Ising model on the simple cubic lattice: how to share the energy among clusters

The infinite simple cubic lattice consists of the integer points (x, y, z), with metric R² = x² + y² + z². Each site has a spin σ = ±1, and H = Σ J σᵢσⱼ − Σ h σᵢ, counting each pair once, with couplings labelled by symmetry class.

class | R² | example | pairs per site
1 | 1 | (0,0,0) to (1,0,0) | 3
2 | 2 | (0,0,0) to (1,1,0) | 6

Bound the ground-state energy per site, E₀, for (J₁, J₂, h) = (3, 2, 17), (3, 1, 2) and (8, 1, 21).

With spatial averages M = ⟨σ⟩ and C = ⟨σᵢσⱼ⟩, the energy per site is E = 3J₁C₁ + 6J₂C₂ − hM. If a cluster's energy ε averages to E over its symmetry images, then E₀ ≥ min ε. Equal shares divide each coefficient by the number of such terms in the cluster. Optimized shares, from a linear program, move weight between terms that are congruent under the lattice's symmetries. Consistent marginals also allow differences of congruent products that are not in H, which average to zero too. Every bound is checked exactly on all states. The clusters need not be nested, and a site's letter also stands for its value.

sites | cluster | terms in M, C₁, C₂ | states up to symmetry
8 | a (0,0,0), b (1,0,0), c (0,1,0), d (1,1,0), e (0,0,1), f (1,0,1), g (0,1,1), k (1,1,1) | 8, 12, 12 | 22
10 | a (0,0,−1), b (1,0,−1), c (0,−1,0), d (1,−1,0), e (0,0,0), f (1,0,0), g (0,1,0), k (1,1,0), l (0,0,1), m (1,0,1) | 10, 13, 16 | 123
12 | a (0,0,0), b (1,0,0), c (2,0,0), d (0,1,0), e (1,1,0), f (2,1,0), g (0,0,1), k (1,0,1), l (2,0,1), m (0,1,1), o (1,1,1), p (2,1,1) | 12, 20, 22 | 378
13 | a (−1,0,−1), b (0,0,−1), c (0,1,−1), d (−1,−1,0), e (0,−1,0), f (−1,0,0), g (0,0,0), k (1,0,0), l (0,1,0), m (1,1,0), o (0,−1,1), p (0,0,1), r (1,0,1) | 13, 18, 24 | 828

The 8-site cluster can be checked by hand. The table below lists its states up to symmetry, with their sums of the terms in M, C₁, C₂, and their energies.
For (3, 2, 17), equal shares for (M, C₁, C₂) are (−17/8, 3/4, 1), which gives ε₁ ≥ −17/2.
For (3, 1, 2), equal shares are (−1/4, 3/4, 1/2), which gives ε₂ ≥ −5.
For (8, 1, 21), equal shares are (−21/8, 2, 1/2), which gives ε₃ ≥ −18.

abcdefgk | sums of its terms | 8ε₁ | 4ε₂ | 8ε₃
++++++++ | 8, 12, 12 | 32 | 52 | 72
+++++++− | 6, 6, 6 | −18 | 24 | −6
++++++−− | 4, 4, 0 | −44 | 8 | −20
+++++−−+ | 4, 0, 4 | −36 | 4 | −68
+++++−−− | 2, 2, −2 | −38 | 0 | −18
++++−−−− | 0, 4, −4 | −8 | 4 | 48
+++−+−−+ | 2, −6, 6 | −22 | −8 | −114
+++−+−−− | 0, 0, 0 | 0 | 0 | 0
+++−−+++ | 4, 0, 0 | −68 | −4 | −84
+++−−++− | 2, −2, −2 | −62 | −12 | −82
+++−−+−− | 0, 0, −4 | −32 | −8 | −16
+++−−−−+ | 0, −4, 0 | −24 | −12 | −64
+++−−−−− | −2, 2, −2 | 30 | 4 | 66
++−−−−++ | 0, −4, −4 | −56 | −20 | −80
++−−−−+− | −2, −2, −2 | 6 | −8 | 2
++−−−−−− | −4, 4, 0 | 92 | 16 | 148
+−−+−++− | 0, −12, 12 | 24 | −12 | −144
+−−+−+−− | −2, −6, 6 | 46 | −4 | −30
+−−+−−−− | −4, 0, 4 | 100 | 12 | 100
+−−−−−−+ | −4, 0, 0 | 68 | 4 | 84
+−−−−−−− | −6, 6, 6 | 186 | 36 | 246
−−−−−−−− | −8, 12, 12 | 304 | 68 | 408

For (3, 2, 17), take σ = −1 only at (0,0,0), with periods (1,1,1), (1,−1,1), (−1,1,1) (4-site cell). Its moments (M, C₁, C₂) are (1/2, 0, 0), so E₀ ≤ −17/2. The table gives a lowest state of each cluster under equal shares, and its lower bounds. Gaps, in brackets, are relative to the ordering energy (a uniformly random configuration’s energy minus this one’s), 17/2. Consistent marginals gain nothing over optimized shares on these clusters. An entry “same” repeats the bound to its left.

sites | lowest state | equal | optimized
8 | +++−−+++ | −17/2 | same
10 | ++++−−++++ | −798/65 (44%) | −26/3 (2.0%)
12 | +−++−++−++−+ | −1538/165 (9.7%) | −17/2
13 | ++−++−−−++−++ | −142/13 (29%) | −26/3 (2.0%)

So E₀ = −17/2. On 10 sites equal shares pick ++++−−++++, which, averaged over the cluster's symmetries, gives ⟨e⟩ = −1 but ⟨a⟩ = 1, although these are congruent.

For (3, 1, 2), take σ = −1 only where y + z ≡ 0 mod 2 (2-site cell). Its moments are (0, −1/3, −1/3), so E₀ ≤ −5. Gaps, in brackets, are relative to the ordering energy, 5. Consistent marginals gain nothing over optimized shares on these clusters.

sites | lowest state | equal | optimized
8 | ++−−−−++ | −5 | same
10 | +−−++−−++− | −84/13 (29%) | −5
12 | +−++−+−+−−+− | −288/55 (4.7%) | −5
13 | ++−++−−−++−++ | −71/13 (9.2%) | −5

So E₀ = −5. On 10 sites equal shares pick +−−++−−++−, which gives ⟨ae⟩ = 0 but ⟨ab⟩ = −1.

For (8, 1, 21), take σ = −1 only where x + y + z ≡ 0 mod 2 (2-site cell, rock-salt order). Its moments are (0, −1, 1), so E₀ ≤ −18. Gaps, in brackets, are relative to the ordering energy, 18. Consistent marginals gain nothing over optimized shares on these clusters.

sites | lowest state | equal | optimized
8 | +−−+−++− | −18 | same
10 | ++++−−++++ | −1179/65 (0.77%) | −18
12 | +−+−+−−+−+−+ | −18 | same
13 | +−++−−+−−++−+ | −255/13 (9.0%) | −18

So E₀ = −18.

The linear programs for the two largest clusters took 0.2 s on 12 sites and 0.4 s on 13 sites.